Nucleation of superconductivity in a film in a uniform magnetic field

The linearized Ginzburg–Landau operator H = −∂²/∂x² + (−i∂/∂y − A(x))² + V(x) acts in the continuum strip, with ∂ψ/∂x = ½ψ at x = 0 and ∂ψ/∂x = −½ψ at x = 1.5. The field B = A′ is 0.5 for 0 < x < 1 and 0.5 for 1 < x < 1.5, and A(0) = 0. V is 0.5 for 1 < x < 1.5, and otherwise 0. Enclose E, the bottom of the spectrum.

Bounds are rounded outwards (lower ones down, upper ones up), and the least values of G and the parabolas' minima are rounded down. Gaps come from the printed numbers.

Here A = ½x and ½x in turn. For ψ = e^(iky)f(x), the potential for f is (A − k)² + V, with lowest level E(k).

From above, take f = 15 + 4x − 4x² on 0 < x < 1.5.
x | ∫f² | ∫f′² | ∫Af² | ∫A²f²
0 to 1 | 3683/15 | 16/3 | 3683/60 | 8521/420
1 to 1.5 | 2813/30 | 56/3 | 13861/240 | 121129/3360
The best k is ⟨A⟩ ≈ 0.3511, with energy 0.0707 + 0.1660 − 0.1233 + 0.6819 (the last from V and the boundary), so E ≤ 0.796.

At k = 0.4, for any continuous F, expanding ∫(f′ + Ff)² ≥ 0 bounds E(k) by the least of G = F′ − F² + (A − 0.4)² + V.
x | F | G | least
0 to 0.25 | −0.5 + 0.84x | 0.75 + 0.44x − 0.4556x² | 0.750
0.25 to 0.5 | −0.48 + 0.76x | 0.6896 + 0.3296x − 0.3276x² | 0.751
0.5 to 0.75 | −0.48 + 0.76x | 0.6896 + 0.3296x − 0.3276x² | 0.752
0.75 to 1 | −0.54 + 0.84x | 0.7084 + 0.5072x − 0.4556x² | 0.760
1 to 1.25 | −0.06 + 0.36x | 1.0164 − 0.3568x + 0.1204x² | 0.758
1.25 to 1.5 | −0.06 + 0.36x | 1.0164 − 0.3568x + 0.1204x² | 0.752
The boundary terms have the right sign, as F(0) = −0.5 ≥ −0.5 and F(1.5) = 0.48 ≤ 0.5, so E(0.4) ≥ 0.750, against an uncertified estimate of 0.785.

A ranges from 0 to 0.75, and beyond those k the potential only rises. In between, E(k) − k² is a minimum of functions linear in k, so it's concave and lies above its chords. Fine step potentials bound E(k) at each node:
k | E(k) ≥ | parabola below E back to the last node (rounded) | its minimum
0 | 0.908 | – | –
0.4 | 0.785 | k² − 0.7075k + 0.9080 | 0.782 at 0.35
0.75 | 0.931 | k² − 0.7329k + 0.9181 | 0.785 at 0.4
The weakest stretch, 0 to 0.4, gives E ≥ 0.782.

Finite elements at k = 0.36 give E ≤ 0.783759. Adding nodes where the bound is weakest, with each E(k) bounded to five places:
nodes | weakest k | lower | gap/max abs(B) | seconds
2 | 0.36 | 0.7792 | 0.0091 | 0.03
4 | 0.36 | 0.783667 | 1.8e-4 | 0.05
5 | 0.36 | 0.783738 | 4.2e-5 | 0.05
With 5 nodes, the parabolas stay above the unrounded upper bound outside [0.3, 0.4], so any minimizing k lies there.

At k = 0.36, ⟨x⟩ ≈ 0.72, ⟨(A − k)²⟩ ≈ 0.0419 and E″ ≈ 1.9, and the regions hold 0.7148 and 0.2852 of the state (uncertified).